Binary alloy on the simple cubic lattice, with V₁, V₃ and Y

The infinite simple cubic lattice consists of the integer points (x, y, z), with metric R² = x² + y² + z². Each site has an occupation n = 0 or 1, and H = Σ V nᵢnⱼ + Σ Y nᵢnⱼnₖnₗ, counting each pair once, with couplings labelled by symmetry class. A solute atom has n = 1, and a host atom n = 0. Y acts on every image of the square (0,0,0), (1,0,0), (0,1,0), (1,1,0) (3 per site).

class | R² | example | pairs per site
1 | 1 | (0,0,0) to (1,0,0) | 3
3 | 3 | (0,0,0) to (1,1,1) | 4

Bound the least energy per site E₀ at each concentration θ from 0 to 1, for (V₁, V₃, Y) = (10, −3, 2), (3, −1, −1), (10, −1, −5), (12, 7, 4), (5, 1, −2) and (−12, 7, −1).

With spatial averages θ = ⟨n⟩, P = ⟨nᵢnⱼ⟩ and U = ⟨nᵢnⱼnₖnₗ⟩, the energy per site is E = 3V₁P₁ + 4V₃P₃ + 3YU. An inequality that holds in every state of a small cluster can be averaged over all the cluster's symmetry images. That makes it a linear constraint on these moments in any configuration, periodic or not. Below, a, b, c, … are the values on a cluster's sites, in order, and brackets give the classes of their pairs. Coexisting domains of two structures attain the chord between their points (θ, E). Kanamori's method proves a chord to be E₀ by writing E minus the chord as a sum of nonnegative terms.

For (10, −3, 2), E = 30P₁ − 12P₃ + 6U. A search of periodic cells suggests these structures, with moments (θ, P₁, P₃, U):
I: the pure host; (0, 0, 0, 0); E = 0
II: solute atoms only at (0,0,0), with periods (1,1,1), (1,−1,1), (−1,1,1) (4-site cell, space group Im-3m); (1/4, 0, 1/4, 0); E = −3
III: solute atoms only where y + z ≡ 0 mod 2 (2-site cell, space group P4/mmm); (1/2, 1/6, 1/2, 0); E = −1
IV: host atoms only at (0,0,0), with periods (1,1,1), (1,−1,1), (−1,1,1) (4-site cell, space group Im-3m); (3/4, 1/2, 3/4, 0); E = 6
V: the pure solute; (1, 1, 1, 1); E = 24

On the pair a (0,0,0), b (1,1,1) [in class 3], L₁ = ⟨a(1−b)⟩ = θ − P₃ ≥ 0.
Chord I–II is exact, as E + 12θ = 12L₁ + 30P₁ + 6U ≥ 0.
On the 5-site cluster a (0,0,0), b (1,0,0), c (0,1,0), d (0,0,1), e (1,1,1) [ab, ac, ad in class 1; bc, bd, be, cd, ce, de in a further class 2, with R² = 2; ae in 3], the integer N = 2a+b+c+d−e has ⟨N⟩ = 4θ and ⟨N²⟩ = 8θ + 12P₁ − 4P₃, so (N−1)(N−2) ≥ 0 gives L₂ = 1 − 2θ + 6P₁ − 2P₃ ≥ 0.
Chord II–III is exact, as E − (8θ − 5) = 2L₁ + 5L₂ + 6U ≥ 0.
On the sites of L₂, N = 2a+b+c+d−e has ⟨N⟩ = 4θ and ⟨N²⟩ = 8θ + 12P₁ − 4P₃, so (N−2)(N−3) ≥ 0 gives L₃ = 3 − 6θ + 6P₁ − 2P₃ ≥ 0.
Chord III–IV is exact, as E − (28θ − 15) = 2L₁ + 5L₃ + 6U ≥ 0.
On (0,0,0), (1,0,0) [in class 1], L₄ = ⟨(1−a)(1−b)⟩ = 1 − 2θ + P₁ ≥ 0.
On the square a (0,0,0), b (1,0,0), c (0,1,0), d (1,1,0), add these lines, whose means follow the arrows:
  2(a + b + c + d) → 8θ
  −3(ab + ac + bd + cd) → −12P₁
  4abcd → 4U
Over 2⁴ states the least sum is 0, so L₅ = 2θ − 3P₁ + U ≥ 0.
Chord IV–V is exact, as E − (72θ − 48) = 12L₁ + 48L₄ + 6L₅ ≥ 0.

The formation energies E − 24θ are −9 (II), −13 (III) and −12 (IV). A linear program at fixed θ also bounds E₀, starting from the range that the one-site moment leaves each term alone (Fréchet's inequalities). The table gives its bound at the θ of II, III and IV as larger clusters are admitted, and the worst gap there, relative to the 771/128 by which IV beats a random arrangement with the same θ, which has E = 1539/128.

θ | 1/4 | 1/2 | 3/4 | gap
each term alone (Fréchet) | −3 | −6 | 6 | 83%
plus L on ≤ 4 sites | −3 | −6 | 6 | 83%
plus L on ≤ 5 sites | −3 | −1 | 6 | 0

For (3, −1, −1), E = 9P₁ − 4P₃ − 3U. The candidates are:
I: θ = 0, E = 0
II: θ = 1/4, E = −1
III: θ = 1/2, E = −1/2
V: θ = 1, E = 2

On the sites of L₅, add:
  ab + ac + bd + cd → 4P₁
  −4abcd → −4U
Over 2⁴ states the least sum is 0, so L₆ = P₁ − U ≥ 0.
Chord I–II is exact, as E + 4θ = 4L₁ + 3L₆ + 6P₁ ≥ 0.
On a (0,0,0), b (1,0,0), c (0,1,0), d (1,1,0), e (0,0,1), add:
  2e − 2(a + b + c) → −4θ
  3(bd + cd) + 2(ab + ac + ae) → 12P₁
  −4de → −4P₃
  2bc − (be + ce) → 0, in class 2
  −6abcd → −6U
Over 2⁵ states the least sum is −2, so L₇ = 1 − 2θ + 6P₁ − 2P₃ − 3U ≥ 0.
Chord II–III is exact, as E − (2θ − 3/2) = L₁ + (1/2)L₂ + L₇ ≥ 0.
On the sites of L₇, add:
  −(b + c) − 2a → −4θ
  2ae + ab + ac + bd + cd → 6P₁
  −2de → −2P₃
  −2abcd → −2U
Over 2⁵ states the least sum is −2, so L₈ = 1 − 2θ + 3P₁ − P₃ − U ≥ 0.
Chord III–V is exact, as E − (5θ − 3) = L₁ + 3L₈ ≥ 0.
The formation energies E − 2θ are −3/2 (II) and −3/2 (III).

For (10, −1, −5), E = 30P₁ − 4P₃ − 15U. The candidates are:
I: θ = 0, E = 0
II: θ = 1/4, E = −1
VI: solute atoms only where x + y + z ≡ 0 mod 2 (2-site cell, rock-salt order); (1/2, 0, 0, 0); E = 0
V: θ = 1, E = 11

Chord I–II is exact, as E + 4θ = 4L₁ + 15L₆ + 15P₁ ≥ 0.
Chord II–VI is exact, as E − (4θ − 2) = 2L₂ + 15L₆ + 3P₁ ≥ 0.
Chord VI–V is exact, as E − (22θ − 11) = 9L₄ + 9L₆ + 2L₇ ≥ 0.
The formation energies E − 11θ are −15/4 (II) and −11/2 (VI).

For (12, 7, 4), E = 36P₁ + 28P₃ + 12U. The candidates are:
I: θ = 0, E = 0
VI: θ = 1/2, E = 0
VII: host atoms only at (0,0,0), (1,1,0), (1,0,1), with periods (2,0,0), (0,2,0), (0,0,2) (8-site cell, space group Pm-3m); (5/8, 1/4, 1/4, 0); E = 16
VIII: host atoms only where 2x + 2y + z ≡ 0 mod 4 (4-site cell, space group I4/mmm); (3/4, 1/2, 1/2, 1/6); E = 34
IX: host atoms only at (0,0,0), with periods (2,0,0), (0,2,0), (0,0,2) (8-site cell, space group Pm-3m); (7/8, 3/4, 3/4, 1/2); E = 54
V: θ = 1, E = 76

Chord I–VI is exact, as E = 36P₁ + 28P₃ + 12U ≥ 0.
On the sites of L₁, L₉ = ⟨(1−a)(1−b)⟩ = 1 − 2θ + P₃ ≥ 0.
Chord VI–VII is exact, as E − (128θ − 64) = 36L₄ + 28L₉ + 12U ≥ 0.
On the cube a (0,0,0), b (1,0,0), c (0,1,0), d (1,1,0), e (0,0,1), f (1,0,1), g (0,1,1), k (1,1,1), add:
  −3(a + b + c + d + e + f + g + k) → −24θ
  −(ab + ac + ae + bd + bf + cd + cg + dk + ef + eg + fk + gk) → −12P₁
  3(ak + bg + cf + de) → 12P₃
  3(abcd + abef + aceg + bdfk + cdgk + efgk) → 18U
Over 2⁸ states the least sum is −15, so L₁₀ = 5 − 8θ − 4P₁ + 4P₃ + 6U ≥ 0.
Chord VII–VIII is exact, as E − (144θ − 74) = 44L₄ + 20L₉ + 2L₁₀ ≥ 0.
On the sites of L₁₀, add:
  −(ab + ac + ae + bd + bf + cd + cg + dk + ef + eg + fk + gk) → −12P₁
  ak + bg + cf + de → 4P₃
  abcd + abef + aceg + bdfk + cdgk + efgk → 6U
Over 2⁸ states the least sum is −3, so L₁₁ = 3 − 12P₁ + 4P₃ + 6U ≥ 0.
Chord VIII–IX is exact, as E − (160θ − 86) = 60L₄ + 20L₉ + 2L₁₁ ≥ 0.
Chord IX–V is exact, as E − (176θ − 100) = 72L₄ + 12L₅ + 28L₉ ≥ 0.
The formation energies E − 76θ are −38 (VI), −63/2 (VII), −23 (VIII) and −25/2 (IX).

For (5, 1, −2), E = 15P₁ + 4P₃ − 6U. The candidates are:
I: θ = 0, E = 0
VI: θ = 1/2, E = 0
V: θ = 1, E = 13

Chord I–VI is exact, as E = 6L₆ + 9P₁ + 4P₃ ≥ 0.
Chord VI–V is exact, as E − (26θ − 13) = 9L₄ + 6L₆ + 4L₉ ≥ 0.

For (−12, 7, −1), E = −36P₁ + 28P₃ − 3U. The candidates are:
I: θ = 0, E = 0
X: solute atoms only where z ≡ 0 mod 2 (2-site cell, space group P4/mmm); (1/2, 1/3, 0, 1/6); E = −25/2
V: θ = 1, E = −11

On the tetrahedron a (1,1,0), b (1,0,0), c (0,0,0), d (0,0,1) [ab, bc, cd in 1; da in 3], one of a = b, b = c, c = d, d ≠ a must fail. Their failure rates obey 3(2θ − 2P₁) + (1 − 2θ + 2P₃) ≥ 1, or L₁₂ = 2θ − 3P₁ + P₃ ≥ 0.
On a (0,0,0), b (1,0,0), c (0,1,0), d (1,1,0), e (0,0,1) [ae in 1; de in 3; abcd in U], L₁₃ = ⟨a(1−d)(1−e) + ad(1−c) + acd(1−b) + de(1−a)⟩ = θ − P₁ + P₃ − U ≥ 0.
Chord I–X is exact, as E + 25θ = 11L₁₂ + 3L₁₃ + 14P₃ ≥ 0.
Chord X–V is exact, as E − (3θ − 14) = 14L₉ + 11L₁₂ + 3L₁₃ ≥ 0.
At θ = 1/2 the linear program's bound, with Fréchet's inequalities always kept, drops from −25/2 to −13 without L₁₃. No other single L matters there.

The searches whose results were kept took 1 s.